Weighted clusters for a Kitaev-type model in a field on the hyperhoneycomb lattice, K = (−1, −1, −1), h = 0.1

Spins 1/2 with Pauli matrices σ = (X, Y, Z) sit on the infinite hyperhoneycomb lattice (the three-coordinated net (10,3)-b). Its 3D cell has eight sites (A1 to A4, B1 to B4), and A2(0,−1,0) is A2 shifted by (0,−1,0) cells. Each cell's twelve bonds form three symmetry classes:
class 1, K₁ = −1: x-bonds A1–B1, A2–B3, A3–B2, A4–B4 (making dimers)
class 2, K₂ = −1: y-bonds A1–A2(0,−1,0), A3–A4(0,−1,0); z-bonds A1–A2, A3–A4 (making chains)
class 3, K₃ = −1: y-bonds B1–B2, B3–B4(−1,0,−1); z-bonds B1–B2(−1,0,0), B3–B4(0,0,−1) (making chains)
H = Σ K σᵞᵢσᵞⱼ − h Σ (Xᵢ + Yᵢ + Zᵢ) counts each bond once, with h = 0.1. Here γ is the bond's own axis. Bound the ground-state energy per site, e.

Bounds are rounded outwards (lower ones down, upper ones up), and the levels in the term-by-term sum down. Gaps and percentages come from the printed numbers.

Let k₁, k₂, k₃ be the means of ⟨σᵞσᵞ⟩ over each class and m(A), m(B) those of ⟨X + Y + Z⟩ over each letter's sites. Then e = −0.5 k₁ − 0.5 k₂ − 0.5 k₃ − 0.05 m(A) − 0.05 m(B). A symmetry that permutes the bonds' axes permutes X, Y and Z with them, by a rotation that includes time reversal if the permutation is odd. One bond is diagonal in Bell states, with levels 1, 1, −1, −1. X + Y + Z is ±√3. Term by term, e ≥ −(3/2) × 1 − 0.1733 = −1.6733.

Any state bounds e from above. These repeat a unit along the given cell vectors, perhaps with commuting or disjoint gates on top, so that interval arithmetic can evaluate them on the infinite lattice.
optimized unit | repeated by | e ≤
eight unentangled spins | (1,0,0) (0,1,0) (0,0,1) | −0.6732
eight spins with 12 commuting gates exp(−iθSᶻSᶻ), one a bond, in local axes | (1,0,0) (0,1,0) (0,0,1) | −0.8281
one 16-site cluster | (1,0,0) (0,2,0) (0,1,−1) | −0.8290
one 16-site cluster joined by two 4-site, two 3-site and one 2-site gate | (1,0,0) (0,2,0) (0,0,1) | −0.8615

For Anderson's cluster bound, spread one cell's total couplings, −4 for k₁, −4 for k₂, −4 for k₃, −0.4 for m(A) and −0.4 for m(B), over the matching terms in a cluster, to make an operator W. Averaged over its symmetry copies, ⟨W⟩ = 8e in the ground state, so e ≥ λ/8 for its lowest eigenvalue λ. The weights can be tuned, and other terms added with weights that cancel over equivalent places, since neither changes that average. These are three of 16 clusters tried with tuned weights, each the best trade-off of bound and simplicity in its size range, except II, picked as a weaker contrast:
I, A1 with its three neighbours and four further sites: A1, B1, A2, A2(0,−1,0), B2, B2(−1,0,0), B1(1,0,0), B1(−1,0,0)
II, a class-3 bond with its four neighbours and two further sites: B1, B2, A1, A3, B1(1,0,0), B2(−1,0,0), A2(0,−1,0), A4(0,−1,0)
III, A1 with its three neighbours and six further sites: A1, B1, A2, A2(0,−1,0), B2, B2(−1,0,0), B3, B3(0,−1,0), B1(1,0,0), B1(−1,0,0)

The table has certified lower bounds on e, with the number of free weights in brackets. The gap is from a row's best bound to the best trial state's energy, relative to that energy's magnitude, 0.8615.
cluster | sites | bonds by class | equal weights | tuned weights | added one- and two-site terms | gap | seconds
I | 8 | 1+2+4 | −1.0413 | −0.9801 (4) | −0.9174 (39) | 6.5% | 3
II | 8 | 2+2+3 | −1.1037 | −1.0767 (3) | −1.0111 (38) | 17% | 1
III | 10 | 3+2+4 | −1.0697 | −0.9703 (6) | not run | 13% | 5
On I, tuned weights close 34% of the gap from −1.0413 and added one- and two-site terms 35%.

Number the sites of III from 1 to 10. Each row's terms share its weight evenly.
for | terms | equal weight | mean in a ground state of that W | tuned weight
k₁ | 1–2 | −4/3 | 0.521 | −3.5
k₁ | 3–7, 4–8 | −8/3 | 0.799 | −0.5
k₂ | 1–3, 1–4 | −4 | 0.538 | −4
k₃ | 2–5, 2–6 | −2 | 0.455 | −3.5
k₃ | 5–9, 6–10 | −2 | 0.864 | −0.5
m(A) | 1 | −2/15 | 1.170 | −0.4
m(A) | 3, 4 | −4/15 | 1.193 | 0
m(B) | 2 | −2/35 | 1.156 | −0.4
m(B) | 5, 6 | −4/35 | 1.126 | 0
m(B) | 7, 8 | −4/35 | 1.176 | 0
m(B) | 9, 10 | −4/35 | 1.183 | 0
Equal weights let k₃ be 0.455 on 2–5 but 0.864 on the equivalent 5–9. Tuning gives these two terms the weights −1.8 and −0.25, and both means become 0.568 in a mixture of the tuned W's lowest states. With these rounded weights, interval Cholesky factorization proves W ≥ −7.7661, so e ≥ −0.9708. The table's −0.9703 comes from a separate certificate, with the weights tuned to seven decimals.

The best lower bound is the table's entry for I with added one- and two-site terms, whose certificate isn't printed. So −0.9174 ≤ e ≤ −0.8615, which is 0.1883 to 0.2442 below the unentangled state's −0.6732. Diagonalizing 16 sites with periods (1,1,0) (1,−1,0) (0,0,1) gives an uncertified −0.8761.
uncertified mean | optimum of cluster I | best trial state | difference × coefficient in e
k₁ | 0.5589 | 0.4872 | 0.0359
k₂ | 0.5461 | 0.4838 | 0.0312
k₃ | 0.5431 | 0.4780 | 0.0326
m(A) | 0.9327 | 1.3526 | −0.0210
m(B) | 0.9335 | 1.3879 | −0.0227
The last column adds up to 0.0560, which differs from cluster I's gap of 0.0559 owing to rounding.

Retuning cluster I, without added terms, at other values of h gives these bounds, beside some of its uncertified means:
h | e ≥ | m(A) | m(B)
0.3 | −1.2677 | 1.52 | 1.50
0.5 | −1.5775 | 1.58 | 1.58
0.9 | −2.2239 | 1.64 | 1.64
Used as a trial state at another h, the original ground state has energy e + (−0.5 m(A) − 0.5 m(B))(h − 0.1), which can't be below that row's bound. Since e ≤ −0.8615, h = 0.9 gives 0.5 m(A) + 0.5 m(B) ≤ (−2.2239 + 0.8615)/(−0.8) ≤ 1.703.